Glauber dynamics of a soft Widom–Rowlinson mixture on the star lattice 3.12.12

Every site of the star lattice 3.12.12 (each site has 2 triangle bonds and 1 linking bond) has a particle A or B, or none (0). A configuration's weight has a factor 1/2 per triangle bond that joins A to B, 0 per linking bond that joins A to B and 2 per particle. At rate 1 each site is redrawn given the rest. Bound the generator's least nonzero decay rate Δ, for all large periodic systems whose sides are multiples of 6 cells.

All bounds and ranges are rounded outwards (lower limits down, upper ones up). The percentage width comes from the printed bounds.

Dobrushin's bound. A one-site difference between two coupled copies heals at rate 1. It spreads to a neighbour no faster than its influence, the total variation by which it changes that neighbour's law. So Δ ≥ 1 − Σ influence. Throughout, outside neighbours are treated as independent, even if shared or adjacent, which only adds cases. A site's law, as one neighbour (the partner) changes, with one row for each value of its odds, up to symmetry:
other neighbours | odds A:0:B without the partner | odds if the partner is A, 0, B | influence
triangle bond:
triangle 0, linking 0 | 2:1:2 | 2:1:1, 2:1:2, 1:1:2 | 1/4
triangle A, linking A | 2:1:0 | 2:1:0, 2:1:0, 1:1:0 | 1/6
triangle A, linking B | 0:1:1 | 0:2:1, 0:1:1, 0:1:1 | 1/6
triangle A, linking 0 | 2:1:1 | 4:2:1, 2:1:1, 1:1:1 | 5/21
linking bond:
triangle AB | 1:1:1 | 1:1:0, 1:1:1, 0:1:1 | 1/2
triangle 00 | 2:1:2 | 2:1:0, 2:1:2, 0:1:2 | 2/3
triangle A0 | 2:1:1 | 2:1:0, 2:1:1, 0:1:1 | 2/3
triangle AA | 4:2:1 | 2:1:0, 4:2:1, 0:2:1 | 2/3
Here 1 − (2·1/4 + 1·2/3) is −1/6, so it fails.

Pairs. Minus the generator is a sum H of projectors hₓ = 1 − (conditional average over site x), which commute unless adjacent, so H² ≥ H + Σ{h,h′} over bonds. Also {h,h′} ≥ −c(h + h′), with c the two sites' maximal correlation given the rest. The largest distinct values:
bond | their odds without each other | joint weights | c²
triangle | 2:1:2, 2:1:2 | [[4,2,2], [2,1,2], [2,2,4]] | 1/16
linking | 2:1:2, 2:1:2 | [[4,2,0], [2,1,2], [0,2,4]] | 4/9
So the largest c on each bond equals the largest influence, and this gains nothing on Dobrushin.

The coefficient of h may depend on the other sites, which h leaves alone. An exact check shows {h,h′} + ah + a′h′ ≥ 0 with these a, listed by the site's odds without its partner, for partner A, 0, B:
linking bond: 4:2:1 → 0.842, 0.558, 0.322; 2:1:1 → 0.867, 0.526, 0.65; 2:1:2 → 0.892, 0.545, 0.892; 1:1:1 → 0.669, 0.428, 0.669; 1:1:2 → 0.65, 0.526, 0.867; 1:2:4 → 0.322, 0.558, 0.842
triangle bond: 2:1:0 → 0.064, 0.038, 0.257; 2:1:1 → 0.205, 0.178, 0.27; 2:1:2 → 0.265, 0.212, 0.265; 0:1:1 → 0.323, 0.063, 0.043; 0:1:2 → 0.257, 0.038, 0.064; 1:1:0 → 0.043, 0.063, 0.323; 1:1:2 → 0.27, 0.178, 0.205
Over its bonds, a site's a add up, for example, to 0.558 + 2·0.205 = 0.968 amid triangle AA, linking 0; 0.867 + 0.064 + 0.038 = 0.969 amid triangle A0, linking A; 0.526 + 0.178 + 0.265 = 0.969 amid triangle A0, linking 0; 0.428 + 0.27 + 0.27 = 0.968 amid triangle AB, linking 0; 0.545 + 2·0.212 = 0.969 amid triangle 00, linking 0; 0.526 + 0.265 + 0.178 = 0.969 amid triangle 0B, linking 0; 0.558 + 2·0.205 = 0.968 amid triangle BB, linking 0; 0.842 + 2·0.064 = 0.97 amid triangle BB, linking B. The largest possible sum is 0.97, so Δ ≥ 0.03.

Clusters. A semidefinite program shares the products in H² among the bonds and the connected sets of k sites, so that each set's Σb{h,h′} + Σah is ≥ 0 for every boundary. Then Δ ≥ 1 − Σa, summed over the sets that contain a site.
k | shapes | boundary cases | Δ ≥ (each a constant) | Δ ≥ (each a depends on the neighbours) | unknowns in the latter | seconds
2 | 2 | 49 | fails (≈ −0.17) | 0.0322 | 39 | 0.06
3 | 2 | 185 | 0.00933 | 0.120 | 127 | 0.9
Without the positive products of non-neighbours, k = 3 gives 0.0713.

Upper bound. Δ ≤ ⟨H²⟩/⟨H⟩ for any test function. Take Σεₓuₓ, with u = 1, 0, −1 on A, 0, B and ε of one sign. With dₓ = hₓuₓ, the ratio is 1 + 2Σ_bonds Re(ε*ε′)⟨dd′⟩/Σ_sites |ε|²⟨d²⟩. Each average lies between its extremes over all boundary conditions of a surrounding patch:
patch | ⟨d²⟩ | ⟨dd′⟩ triangle | ⟨dd′⟩ linking | Δ ≤
6 sites (0.02 s) | 0.349 to 0.421 | −0.0594 to −0.0413 | −0.227 to −0.181 | 0.374
10 sites (0.04 s) | 0.376 to 0.391 | −0.0512 to −0.0464 | −0.206 to −0.199 | 0.254
12 sites (0.2 s) | 0.378 to 0.391 | −0.0511 to −0.0468 | −0.206 to −0.2 | 0.250
Per cell, the last is 1 + (−12·0.0468 − 6·0.2)/(6·0.391). So 0.120 ≤ Δ ≤ 0.250, a width of 52% of the upper bound.